Model of an ion on its second red and first blue sidebands with a Stark term: bounds on ⟨a†a⟩

A doublet (σz = ±1, σ₊ = σ₋† = |↑⟩⟨↓|) couples to an untruncated oscillator a. In units of a's quantum,
H = a†a + 0.25σz + 0.5σz a†a + 0.1(a²σ₊ + a†²σ₋) + 1.5(a†σ₊ + aσ₋).
Enclose ⟨a†a⟩ in the lowest of the states that H connects to |0,↓⟩ (no quanta).

Bounds are rounded outwards (lower ones down, upper ones up), and pivots are rounded down. Widths come from the printed numbers.

a²σ₊ annihilates |0,↓⟩, and a†σ₊ and a†²σ₋ alternately generate |0,↓⟩, |1,↑⟩, |3,↓⟩, |4,↑⟩, |6,↓⟩, …. In this chain d(n) = ⟨n|H|n⟩ and β(n) = ⟨n−1|H|n⟩², counting sites from 0.
|3j,↓⟩: d(2j) = 3j − 0.25 − 0.5(3j) = 1.5j − 0.25, β(2j) = 0.01(3j)(3j−1).
|3j+1,↑⟩: d(2j+1) = (3j+1) + 0.25 + 0.5(3j+1) = 4.5j + 1.75, β(2j+1) = 2.25(3j+1).
Thus d = −0.25, 1.75, 1.25, 6.25, 2.75, 10.75, 4.25, 15.25, … and β = 0, 2.25, 0.06, 9, 0.3, 15.75, 0.72, 22.5, ….

The lowest state is a trial state for H + εa†a, whose lowest level therefore obeys E(ε) ≤ E(0) + ε⟨a†a⟩. So E(0) is needed from above, and E(±ε) from below. The state ψ = (100, −54, 12, −5, 1) has Σψ² = 13086 and Σdψ² = −2500 + 5103 + 180 + 156.25 + 2.75 = 2942, and the links subtract 2(5400√2.25 + 648√0.06 + 60√9 + 5√0.3) ≥ 16882.9, so ⟨H⟩ ≤ (2942 − 16882.9)/13086 ≤ −1.0653. Its own value of a†a, (2916 + 432 + 100 + 6)/13086 ≈ 0.264, is no bound.

For ε = 0.05, d(2j) = 1.65j − 0.25 and d(2j+1) = 4.65j + 1.8. For any weight q > 0, a link can lower the energy by at most qψ(n)² + (β/q)ψ(n−1)², by a completed square. So H ≥ diag R, with R(n) = d(n) − q(n) − β(n+1)/q(n+1) and q(0) = 0. The weights q(2j) = 0.16(3j) and q(2j+1) = 1.25(3j+1) give
R(2j) = 1.65j − 0.25 − 0.16(3j) − 1.8 = 1.17j − 2.05,
R(2j+1) = 4.65j + 1.8 − 1.25(3j+1) − 0.0625(3j+2) = 0.7125j + 0.425.
Beyond site 4, R(n) ≥ R(6) = 1.46 ≥ x = −1.0526, so there the pivots of H − x, eliminated inwards by p(n) = d(n) − x − β(n+1)/p(n+1), are at least q(n). From q(5) = 8.75, rounding down:
p(4): 4.1026 − 15.75/8.75 → 2.3026
p(3): 7.5026 − 0.3/2.3026 → 7.3723
p(2): 2.4526 − 9/7.3723 → 1.2318
p(1): 2.8526 − 0.06/1.2318 → 2.8038
p(0): 0.8026 − 2.25/2.8038 → 0.0001
All are positive, so E(0.05) ≥ −1.0526.

For ε = −0.05, d(2j) = 1.35j − 0.25 and d(2j+1) = 4.35j + 1.7. The same q gives R(2j) = 0.87j − 2.05 and R(2j+1) = 0.4125j + 0.325. Beyond site 4, R(n) ≥ R(6) = 0.56 ≥ x = −1.0798, and from q(5) = 8.75:
p(4): 3.5298 − 15.75/8.75 → 1.7298
p(3): 7.1298 − 0.3/1.7298 → 6.9563
p(2): 2.1798 − 9/6.9563 → 0.886
p(1): 2.7798 − 0.06/0.886 → 2.712
p(0): 0.8298 − 2.25/2.712 → 0.0001
So E(−0.05) ≥ −1.0798.

Hence ⟨a†a⟩ ≥ (−1.0526 + 1.0653)/0.05 = 0.254 and ⟨a†a⟩ ≤ (−1.0653 + 1.0798)/0.05 = 0.29. With more digits in the energies, and ⟨a†a⟩ ≈ 0.270 as the scale:
last site kept | ε | lower | upper | width/⟨a†a⟩
2 | ±0.1 | 0.11 | 0.70 | 2.2
2 | ±0.01 | −1.65 | 2.39 | 15
2 | ±0.001 | −19.8 | 20.5 | 149
4 | ±0.1 | 0.251 | 0.302 | 0.19
4 | ±0.01 | 0.253 | 0.287 | 0.13
4 | ±0.001 | 0.12 | 0.42 | 1.1
9 | ±0.1 | 0.253 | 0.299 | 0.17
9 | ±0.01 | 0.2676 | 0.2718 | 0.016
9 | ±0.001 | 0.26943 | 0.26986 | 0.0016

The curvature −E″(0) ≈ 0.41 adds about 0.41|ε| to the width at small ε, while errors in the energies are divided by |ε|. From the row with last site 9 and ε = ±0.001, 0.26943 ≤ ⟨a†a⟩ ≤ 0.26986.